8 particles with the Coulomb repulsion 1/r in a periodic 3D cell

8 identical classical particles lie in a periodic cell of volume 8, which is a 2 : 2 : 1 box. They and their images interact by v(r) = 1/r, in a uniform neutralizing background. Enclose e₀, the least value of the energy per particle e.

Bounds, including the one on the difference from the infinite crystal, are rounded outwards (lower ones down, upper ones up). Gaps come from the printed bounds.

The edges are 2.52, 2.52, 1.26, and the wave exp(2πik·x) with indices (n₁ n₂ n₃) has k² = q/6.35, where q = n₁² + n₂² + 4n₃². Take Ewald's split v = s + w with s = erfc(√π r)/r, and let a hat denote the Fourier transform. Then e = b + ½ Σ s(r) + ½ Σ m ŵ(k). The first sum is over a particle's partners and images, averaged over particles, and the second over k ≠ 0, with m = |Σ exp(2πik·x)|²/64. The constant is b = [−ŝ(0) − w(0)]/2 = −1.5. Both sums are nonnegative, and a particle's own images give 0.00126, so e₀ ≥ −1.4988.

A Bravais lattice fits if its reciprocal basis has integer indices with determinant ±8. The best found are:
basis | q | first three r (partners) | ½ Σ s | ½ Σ m ŵ | e, at most
(2 0 1) (0 2 1) (0 2 −1) | 8, 8, 8 | 1.091 (8), 1.26 (6), 1.782 (12) | 0.02667373 | 0.02909552 | −1.44423075
(1 1 1) (2 0 −1) (0 2 −1) | 6, 8, 8 | 1.045 (4), 1.091 (4), 1.26 (2) | 0.030504 | 0.034970 | −1.43452
(1 1 1) (1 1 −1) (1 −3 0) | 6, 6, 10 | 0.891 (2), 1.179 (8), 1.26 (2) | 0.0408 | 0.0433 | −1.4159
(1 0 1) (2 2 0) (2 −1 −1) | 5, 8, 9 | 0.945 (2), 1.008 (2), 1.102 (2) | 0.0390 | 0.0473 | −1.4137
None of 304 numerical descents beats the first.

Following Delsarte and Yudin, move a function g(x) = Σ g_k cos(2πk·x)/8 from the first sum to the second. Both stay nonnegative if g lies below s summed over images and g_k ≥ −ŵ(k), and the bound rises by [g₀ − g(0)]/2. Linear programs find g, and Taylor bounds on boxes prove the inequality. Gaps are relative to the 0.0558 between b and the upper bound. Unused waves have g_k = 0, so their ½ Σ m ŵ is dropped, which is listed for the best trial on the same scale. The relaxed (dual) optimum can give an unused wave an impossible m ≤ −0.002, and the first with k² < 5.5 is named.
q up to | waves | lower bound | gap | dropped | violated | seconds
2 | 8 | −1.4822 | 68% | 52% | m(0 0 1) = −0.75 | 0.2
4 | 14 | −1.4735 | 52% | 52% | m(2 1 0) = −0.0047 | 0.2
6 | 38 | −1.4734 | 52% | 52% | – | 0.07
14 | 118 | −1.444377 | 0.26% | 0.26% | – | 0.2 (second of two passes)
22 | 232 | −1.44423822 | 0.013% | under 0.1% | – | 0.2
30 | 364 | −1.44423089 | 0.00025% | under 0.1% | – | 0.1 (second of two passes)
So −1.44423089 ≤ e₀ ≤ −1.44423075. The smallest gaps also reflect the solver's tolerance, which tightens from row to row.

Some waves of the best certificate, with m averaged over those related by symmetry (uncertified; 0 means zero within the solvers' tolerance):
indices | number | q | k | ŵ | ŵ + g_k | m, relaxed | m, trial
(1 0 0) | 4 | 1 | 0.397 | 1.23 | 1.20 | 0 | 0
(1 1 0) | 4 | 2 | 0.561 | 0.376 | 0.329 | 0 | 0
(0 0 1) | 2 | 4 | 0.794 | 0.0698 | 0.0470 | 0 | 0
(2 0 0) | 4 | 4 | 0.794 | 0.0698 | 0.0287 | 0 | 0
(1 0 1) | 8 | 5 | 0.887 | 0.0341 | 0.00669 | 0 | 0
(2 1 0) | 8 | 5 | 0.887 | 0.0341 | 8.5×10⁻⁵ | 0 | 0
(1 1 1) | 8 | 6 | 0.972 | 0.0173 | 1.5×10⁻⁵ | 0 | 0
(2 0 1) | 8 | 8 | 1.122 | 0.00483 | 0 | 1 | 1
(2 2 0) | 4 | 8 | 1.122 | 0.00483 | 0 | 1 | 1
(2 1 1) | 16 | 9 | 1.191 | 0.00262 | 1.6×10⁻⁵ | 0 | 0
(3 0 0) | 4 | 9 | 1.191 | 0.00262 | 2.2×10⁻⁵ | 0 | 0
(3 1 0) | 8 | 10 | 1.255 | 0.00143 | 8.8×10⁻⁶ | 0 | 0

The infinite bcc crystal has e = −1.44423075. The trial matches that, and nothing in this cell is more than 1.4×10⁻⁷ lower.